Heat-bath dynamics of a lattice gas with excluded distances

Each site of an infinite chain is empty (0) or holds a particle (1). There may be no pair of particles at distance 3. A configuration's weight has a factor 2 for each pair of particles at distance 1. At rate 1 each site is redrawn given all the others. Bound the generator's gap Δ in equilibrium.

All bounds are rounded outwards (lower ones down, upper ones up). The percentage width comes from the printed bounds, as does the percentage after “at least”, which is rounded down.

Minus the generator is H = Σhᵢ, with projectors hᵢ = 1 − (conditional average over site i). In each context, with a dot for that site, the odds of 0:1 are
1:1 in 000·000 000·010 010·000 010·010
1:2 in 000·100 000·110 001·000 011·000
1:4 in 001·100
Elsewhere its value is forced.
The moves connect all fillings of 4 or more sites, so only constants are invariant.

Path coupling gives Δ ≥ κ if a one-site difference between two copies always heals faster, by κ, than it spreads. It spreads to a neighbour at the difference of that neighbour's two flip rates. The worst contexts, one for each net rate:
context | healing rate | spreading rates at offsets −3,−2,−1,1,2,3 | net
000000·000001 | 1 | 1/2, 0, 1/6, 1/6, 0, 0 | 1/6
000000·010000 | 1 | 1/2, 0, 0, 2/15, 0, 2/3 | −3/10
000000·000000 | 1 | 1/2, 0, 1/6, 1/6, 0, 1/2 | −1/3
000010·000100 | 1 | 2/3, 0, 2/15, 0, 0, 2/3 | −7/15
001010·010100 | 1 | 4/5, 0, 0, 0, 0, 4/5 | −3/5
So it fails.

H² is H plus anticommutators, and only nearby ones can be negative. They obey {hᵢ,hⱼ} ≥ −c(hᵢ + hⱼ), with c the largest canonical correlation below 1 between the two sites, given the rest. The leading cases at each distance, one for each nonzero value:
context | joint weights | c²
000··000 | [[1,1], [1,2]] | 1²/(2·3·2·3) = 1/36
000··100 | [[1,2], [1,4]] | 2²/(3·5·2·6) = 1/45
000·00·000 | [[1,1], [1,0]] | 1²/(2·1·2·1) = 1/4
000·00·100 | [[1,2], [1,0]] | 2²/(3·1·2·2) = 1/3
000·01·100 | [[1,4], [1,0]] | 4²/(5·1·2·4) = 2/5
000·11·000 | [[1,2], [2,0]] | 4²/(3·2·3·2) = 4/9
So c ≤ 1/6, 0 and 2/3 at distances 1, 2 and 3: H² ≥ (1 − 2Σc)H has coefficient −2/3 and fails.

The transfer matrix on 000, 001, 010, 011, 100, 101, 110, 111 is [[1,1,0,0,0,0,0,0], [0,0,1,2,0,0,0,0], [0,0,0,0,1,1,0,0], [0,0,0,0,0,0,1,2], [1,0,0,0,0,0,0,0], [0,0,1,0,0,0,0,0], [0,0,0,0,1,0,0,0], [0,0,0,0,0,0,1,0]]. From x⁸ − x⁷ − x⁶ + x⁵ − x⁴ − 2x³ − 4x² + 2x + 4 = 0 its top eigenvalue is 1.744, with left vector (1, 0.5733, 0.4895, 0.6573, 0.7443, 0.2806, 0.8089, 0.7536) and right (1, 0.7443, 0.4895, 0.4044, 0.5733, 0.2806, 0.3287, 0.1884). Unrounded, these give P(0000) = 0.2015, P(0001) = 0.1500, P(0010) = 0.0565, P(0011) = 0.0934, P(0100) = 0.0565, P(0101) = 0.0277, P(0110) = 0.0435, P(0111) = 0.0499, P(1000) = 0.1500, P(1010) = 0.0277, P(1100) = 0.0934, P(1110) = 0.0499.

Upper bounds. A test function Σₓe^(ikx)uₓ gives Δ ≤ f/S, its Dirichlet form over its variance, per site. Below, [w] is 1 where the string w occurs and 0 elsewhere. For u = [0] at k = π/3, f sums probability × rate × |change|² over one direction of each move that contributes: 0(1→0)0 0.0842 × 1/2 × 1; 0(1→0)1 0.0934 × 1/3 × 1; 1(1→0)0 0.0934 × 1/3 × 1; 1(1→0)1 0.0499 × 1/5 × 1. S is the Fourier sum of the covariances at all distances, and both come from unrounded values. The best few distinct bounds from each length of string, with k the best multiple of π/2 or π/3 for each u:
u | mean | covariance at distance 0, 1, … | k | S | f | Δ ≤
[0] | 0.679 | 0.218, 0.0403, −0.0254 | π/3 | 0.785 | 0.114 | 0.146
[00] | 0.501 | 0.250, 0.100, −0.0499 | π/3 | 0.9843 | 0.1886 | 0.192
[11] | 0.143 | 0.123, 0.0294, −0.0205 | π/3 | 0.338 | 0.0922 | 0.273
[000] | 0.351 | 0.228, 0.0780, −0.00801 | π/3 | 0.6440 | 0.1985 | 0.309
[001] | 0.150 | 0.127, −0.0225, −0.0225 | π/3 | 0.2725 | 0.08254 | 0.303
[0001] | 0.150 | 0.127, −0.0225, −0.0225, −0.0225 | π/3 | 0.2725 | 0.08254 | 0.303
Optimizing u on 4, 5, 6, 7, 9 sites (4, 6, 9, 18, 50 parameters, 0.06 s) gives Δ ≤ 0.146, 0.145, 0.145, 0.131, 0.131 at k = π/3.

Lower bounds. Let εₘ be the least nonzero level of m consecutive terms with the worst fixed boundary. Terms more than 3 apart commute, so their products are ≥ 0, and ‖h‖ ≤ 1. Squaring the block and adding its translates, as Knabe did, then gives Δ ≥ (mεₘ − 3²)/(m − 3), which no length below makes positive. A semidefinite program also finds a γ for which H² − γH splits into positive m-term pieces and positive distant products, so Δ ≥ γ.
m | largest matrix | εₘ ≥ | that boundary | unknowns in the program | γ | seconds
4 | 12 | 1/3 | 001…100 | 109 | fails (≈ −0.29) | 0.04
5 | 18 | 0.2697 | 001…100 | 341 | fails (≈ −0.27) | 0.1
6 | 27 | 0.2750 | 000…000 | 974 | fails (≈ −0.27) | 0.4
7 | 45 | 0.2563 | 000…010 | 2660 | 0.0706 | 4
8 | 75 | 0.2331 | 000…000 | 7198 | 0.0809 | 51
9 | 125 | 0.2278 | 000…000 | – | not run | 0.07

So 0.0809 ≤ Δ ≤ 0.131, a width of 38% of the upper bound. The level ε₉ exceeds Δ by at least 73%.